Ising model on the two-sublattice honeycomb lattice, with J₁, J₂, J₂′, J₃ and J₅

The infinite two-sublattice honeycomb lattice consists of the integer points (x, y) with x − y ≡ 1 (type A) or 2 (type B) mod 3, with metric R² = x² + xy + y². Each site has a spin σ = ±1, and H = Σ J σᵢσⱼ, counting each pair once, with couplings labelled by symmetry class.

class | R² | example | pairs per site
1 | 1 | (1,0) to (0,1), A–B | 3/2
2 | 3 | (1,0) to (0,2), A–A | 3/2
2′ | 3 | (2,0) to (0,1), B–B | 3/2
3 | 4 | (1,0) to (−1,0), A–B | 3/2
5 | 9 | (−2,0) to (1,0), A–A | 3/2

Bound the ground-state energy per site, E₀, for (J₁, J₂, J₂′, J₃, J₅) = (−12, 2, 4, −1, 1), (10, 7, 2, 5, 6), (4, 2, 1, 2, 2), (12, 9, 10, 1, −3) and (5, 4, 2, 2, 4).

With spatial averages C = ⟨σᵢσⱼ⟩, the energy per site is E = (3/2)J₁C₁ + (3/2)J₂C₂ + (3/2)J₂′C₂′ + (3/2)J₃C₃ + (3/2)J₅C₅. An inequality that holds in every state of a small cluster can be averaged over all the cluster's symmetry images. That makes it a linear constraint on these moments in any configuration, periodic or not. Below, a, b, c, … are the values on a cluster's sites, in order, and brackets give the classes of their pairs. Each step adds a constraint that the last optimum violates, and minimizes E again. The steps were picked from a wider search, with the final certificate known.

For (−12, 2, 4, −1, 1), E = −18C₁ + 3C₂ + 6C₂′ − (3/2)C₃ + (3/2)C₅. Term by term, E ≥ −30 at the moments (C₁, C₂, C₂′, C₃, C₅) = (1, −1, −1, 1, −1).
On the triangle a (1,0), b (2,0), c (0,1) [ab, ac in class 1; bc in 2′], ⟨(b+c−a)²⟩ = 3 − 4C₁ + 2C₂′ ≥ 1, as the sum is odd, so L₁ = 1 − 2C₁ + C₂′ ≥ 0. It was −2 at the last optimum; now linear programming gives E ≥ −18 at (1, −1, 1, 1, −1).
On the triangle a (1,0), b (0,1), c (0,2) [ab, bc in 1; ac in 2], (a−b+c)² ≥ 1 gives L₂ = 1 − 2C₁ + C₂ ≥ 0. It was −2; now E ≥ −12 at (1, 1, 1, 1, −1).
On (0,−1), (0,1), (0,2) [bc in 1; ab in 3; ac in 5], (a−b+c)² ≥ 1 gives L₃ = 1 − C₁ − C₃ + C₅ ≥ 0. It was −2; now E ≥ −21/2 at (0, −1, −1, 1, 0).
On (1,0), (−1,1), (0,2) [all pairs in class 2], (a+b+c)² ≥ 1 gives L₄ = 1 + 3C₂ ≥ 0. It was −2; now E ≥ −10 at (1/3, −1/3, −1/3, 1, 1/3).
On a (1,0), b (2,0), c (0,1), d (0,2), e (1,2) [ab, ac, cd, de in 1; ad in 2; bc, be, ce in 2′; ae, bd in 3], ⟨(b+c+e−a−d)²⟩ = 5 − 8C₁ + 2C₂ + 6C₂′ − 4C₃ ≥ 1, so L₅ = 2 − 4C₁ + C₂ + 3C₂′ − 2C₃ ≥ 0. It was −8/3, but (1/3, −1/3, −1/3, −1/3, −1) still reaches −10.
On (1,−3), (−2,0), (1,0) [all pairs in class 5], (a+b+c)² ≥ 1 gives L₆ = 1 + 3C₅ ≥ 0. It was −2; now E ≥ −29/3 at (5/9, 1/9, 1/9, 1/9, −1/3).
The certificate is E + 29/3 = (21/4)L₁ + (11/4)L₂ + L₃ + (1/4)L₅ + (1/6)L₆, in which no term is negative. From above, a search of periodic cells suggests σ = −1 only where x + y ≡ 0, 1, 2 mod 6 (12-site cell). Per cell 4 of 18, 8 of 18, 8 of 18, 8 of 18 and 12 of 18 pairs are antiparallel, which matches the optimum, so E₀ = −29/3.
Relative to the ordering energy (a uniformly random configuration’s energy minus this one’s), 29/3, the gap went 210%, 86%, 24%, 8.6%, 3.4%, 3.4%, 0, and dropping one constraint reopens it to 66% (L₁), 34% (L₂), 14% (L₃), 3.4% (L₅) or 3.4% (L₆). For general couplings the multipliers are (3J₃ − 3J₁ − 6J₂)/4 on L₁, (4J₂ + J₃ − J₁ − 2J₂′)/4 on L₂, (−J₁ − 2J₂ − 2J₂′ − 2J₃)/2 on L₃, (J₁ + 2J₂ + 2J₂′ − J₃)/4 on L₅ and (J₁ + 2J₂ + 2J₂′ + 2J₃ + 3J₅)/6 on L₆. Varying J₅ alone, the proof holds for J₅ ≥ 2/3. Below 2/3 the structure is beaten by σ = +1 everywhere, with moments (1, 1, 1, 1, 1).

For (10, 7, 2, 5, 6), E = 15C₁ + (21/2)C₂ + 3C₂′ + (15/2)C₃ + 9C₅. With L₁ to L₆, E ≥ −32 at (−1, −1/3, −1, −1, −1/3).
On the sites of L₃, (a+b+c)² ≥ 1 gives L₇ = 1 + C₁ + C₃ + C₅ ≥ 0. It was −4/3; now E ≥ −22 at (−1, −1/3, −1, 1/3, −1/3).
On the sites of L₂, (a+b+c)² ≥ 1 gives L₈ = 1 + 2C₁ + C₂ ≥ 0. It was −4/3; now E ≥ −17 at (−1/3, −1/3, −1, −1/3, −1/3).
On (1,−1), (2,0), (0,1) [all pairs in class 2′], (a+b+c)² ≥ 1 gives L₉ = 1 + 3C₂′ ≥ 0. It was −2; now E ≥ −15 at (−1/3, −1/3, −1/3, −1/3, −1/3).
On a (1,0), b (2,0), c (0,1), d (2,1), e (0,2) [ab, ac, bd, ce in 1; ad, ae, de in 2; bc in 2′; be, cd in 3], ⟨(a+b+c+d+e)²⟩ = 5 + 8C₁ + 6C₂ + 2C₂′ + 4C₃ ≥ 1, so L₁₀ = 2 + 4C₁ + 3C₂ + C₂′ + 2C₃ ≥ 0. It was −4/3; now E ≥ −11 at (−1/3, −1/3, 1, −1/3, −1/3).
On a (0,−1), b (1,0), c (−1,1), d (0,1), e (0,2) [bd, cd, de in 1; ab, ac, bc, be, ce in 2; ad in 3; ae in 5], ⟨(a+b+c+d+e)²⟩ = 5 + 6C₁ + 10C₂ + 2C₃ + 2C₅ ≥ 1, so L₁₁ = 2 + 3C₁ + 5C₂ + C₃ + C₅ ≥ 0. It was −4/3; now E ≥ −43/4 at (−1/2, 0, 1/3, −1/6, −1/3).
The certificate is E + 43/4 = (5/2)L₆ + (21/16)L₇ + (9/16)L₈ + 3L₁₀ + (3/16)L₁₁. Take σ = −1 only at (1,0), (4,0), (0,1), (5,1), (1,2), (0,4), (1,5), (1,6), with periods (2,2), (6,−6) (16-site cell). Per cell 18 of 24, 12 of 24, 8 of 24, 14 of 24 and 16 of 24 pairs are antiparallel, which matches the optimum, so E₀ = −43/4.
Relative to the ordering energy, 43/4, the gap went 198%, 105%, 58%, 40%, 2.3%, 0, and dropping one constraint reopens it to 28% (L₆), 12% (L₇), 4.2% (L₈), 19% (L₁₀) or 2.3% (L₁₁). The simpler choice of σ = −1 only at (0,−1), (1,0), (2,0), (−1,1), (1,2), (0,4), with periods (3,−3), (3,3) (12-site cell) has moments (−5/9, 1/9, 1/9, −1/9, −1/3), so the certificate's nonzero term is L₁₁ = 4/9, and it lies (3/16)·(4/9) = 1/12 above the lower bound.

For (4, 2, 1, 2, 2), E = 6C₁ + 3C₂ + (3/2)C₂′ + 3C₃ + 3C₅. With L₁ to L₁₁, E ≥ −9/2 at (−2/3, 1/3, −1/3, 0, −1/3).
On the sites of L₁, (a+b+c)² ≥ 1 gives L₁₂ = 1 + 2C₁ + C₂′ ≥ 0. It was −2/3; now E ≥ −25/6 at (−5/9, 1/9, 1/9, −1/9, −1/3).
The certificate is E + 25/6 = (2/3)L₆ + L₇ + L₁₀ + (1/2)L₁₂. Take σ = −1 only at (0,−1), (1,0), (2,0), (−1,1), (1,2), (0,4), with periods (3,−3), (3,3) (12-site cell). Per cell 14 of 18, 8 of 18, 8 of 18, 10 of 18 and 12 of 18 pairs are antiparallel, which matches the optimum, so E₀ = −25/6.
Relative to the ordering energy, 25/6, the gap went 8.0%, 0, and dropping one constraint reopens it to 13% (L₆), 32% (L₇), 13% (L₁₀) or 8.0% (L₁₂). For general couplings the multipliers are (2J₂ + 2J₂′ + 3J₅ − J₁ − 2J₃)/6 on L₆, (J₁ − 2J₂ − 2J₂′ + 2J₃)/2 on L₇, (3J₁ − 6J₂′ − 3J₃)/4 on L₈, (2J₂ + 2J₂′ + J₃ − J₁)/4 on L₁₀ and (J₁ − 2J₂ + 4J₂′ − J₃)/4 on L₁₂. Varying J₃ alone, the proof holds for 1 ≤ J₃ ≤ 2.

For (12, 9, 10, 1, −3), E = 18C₁ + (27/2)C₂ + 15C₂′ + (3/2)C₃ − (9/2)C₅. With L₁ to L₁₂, E ≥ −39/2 at (−1/3, −1/3, −1/3, 1/3, 1).
On the sites of L₃, (b+c−a)² ≥ 1 gives L₁₃ = 1 + C₁ − C₃ − C₅ ≥ 0. It was −2/3; now E ≥ −33/2 at (−1/3, −1/3, −1/3, 1/3, 1/3).
The certificate is E + 33/2 = (5/4)L₄ + (3/4)L₈ + 4L₉ + 3L₁₀ + (9/2)L₁₃. Take σ = −1 only where 4x − y ≡ 1, 2, 4, 11 mod 12 (8-site cell). Per cell 8 of 12, 8 of 12, 8 of 12, 4 of 12 and 4 of 12 pairs are antiparallel, which matches the optimum, so E₀ = −33/2.
Relative to the ordering energy, 33/2, the gap went 18%, 0, and dropping one constraint reopens it to 4.7% (L₄), 28% (L₉), 24% (L₁₀) or 18% (L₁₃). Dropping just L₈ costs nothing. As C₅ = 1/3 + (3/2)L₈ + (1/6)L₉ − (1/2)L₁₀ − L₁₃, any configuration within ε of E₀ has 1/3 − (2/9)ε ≤ C₅ ≤ 1/3 + 2ε.

For (5, 4, 2, 2, 4), E = (15/2)C₁ + 6C₂ + 3C₂′ + 3C₃ + 6C₅. With L₁ to L₁₃, E ≥ −87/14 at (−1/3, −1/7, −1/3, 1/21, −1/3).
On a (1,0), b (2,0), c (−1,1), d (0,1), e (2,1), f (0,2), g (1,2), add these lines, whose means follow the arrows:
  ab + ad + be + cd + df + eg + fg → 7C₁
  ac + ae + af + cf + ef → 5C₂
  2bg + bd + dg → 4C₂′
  ag + bf + de → 3C₃
  ce → C₅
Over 2⁷ states the least sum is −4, so L₁₄ = 4 + 7C₁ + 5C₂ + 4C₂′ + 3C₃ + C₅ ≥ 0. It was −4/7; now E ≥ −59/10 at (−7/15, −1/15, −1/15, 1/15, −1/3).
On a (0,−1), b (1,−1), c (−1,0), d (1,0), e (2,0), f (−1,1), g (0,1), k (0,2), add:
  2(fg + gk) + ab + ac + bd + cf + dg → 9C₁
  2(af + fk) + ad + df + dk → 7C₂
  bc + bg + cg − eg → 2C₂′
  2ag + bf + cd − ek → 3C₃
  2ak → 2C₅
  bk + ck − (ae + ef) → 0, in a further class 4, with R² = 7
Over 2⁸ states the least sum is −5, so L₁₅ = 5 + 9C₁ + 7C₂ + 2C₂′ + 3C₃ + 2C₅ ≥ 0. It was −4/15; now E ≥ −35/6 at (−1/3, −1/9, −1/9, −1/9, −1/3).
The certificate is E + 35/6 = (19/12)L₆ + (1/6)L₁₀ + (1/6)L₁₁ + (7/12)L₁₄ + (1/4)L₁₅. Take σ = −1 only where 4x − y ≡ 1, 2, 8, 10, 13, 17 mod 18 (12-site cell). Per cell 12 of 18, 10 of 18, 10 of 18, 10 of 18 and 12 of 18 pairs are antiparallel, which matches the optimum, so E₀ = −35/6.
Relative to the ordering energy, 35/6, the gap went 6.5%, 1.1%, 0, and dropping one constraint reopens it to 51% (L₆), 0.52% (L₁₀), 1.6% (L₁₁), 5.0% (L₁₄) or 1.1% (L₁₅). As C₃ = −1/9 + (4/9)L₆ + (14/9)L₁₀ + (1/18)L₁₁ − (1/18)L₁₄ − (2/3)L₁₅, any configuration within ε of E₀ has −1/9 − (8/3)ε ≤ C₃ ≤ −1/9 + (28/3)ε.

The searches whose results were kept took 1 s.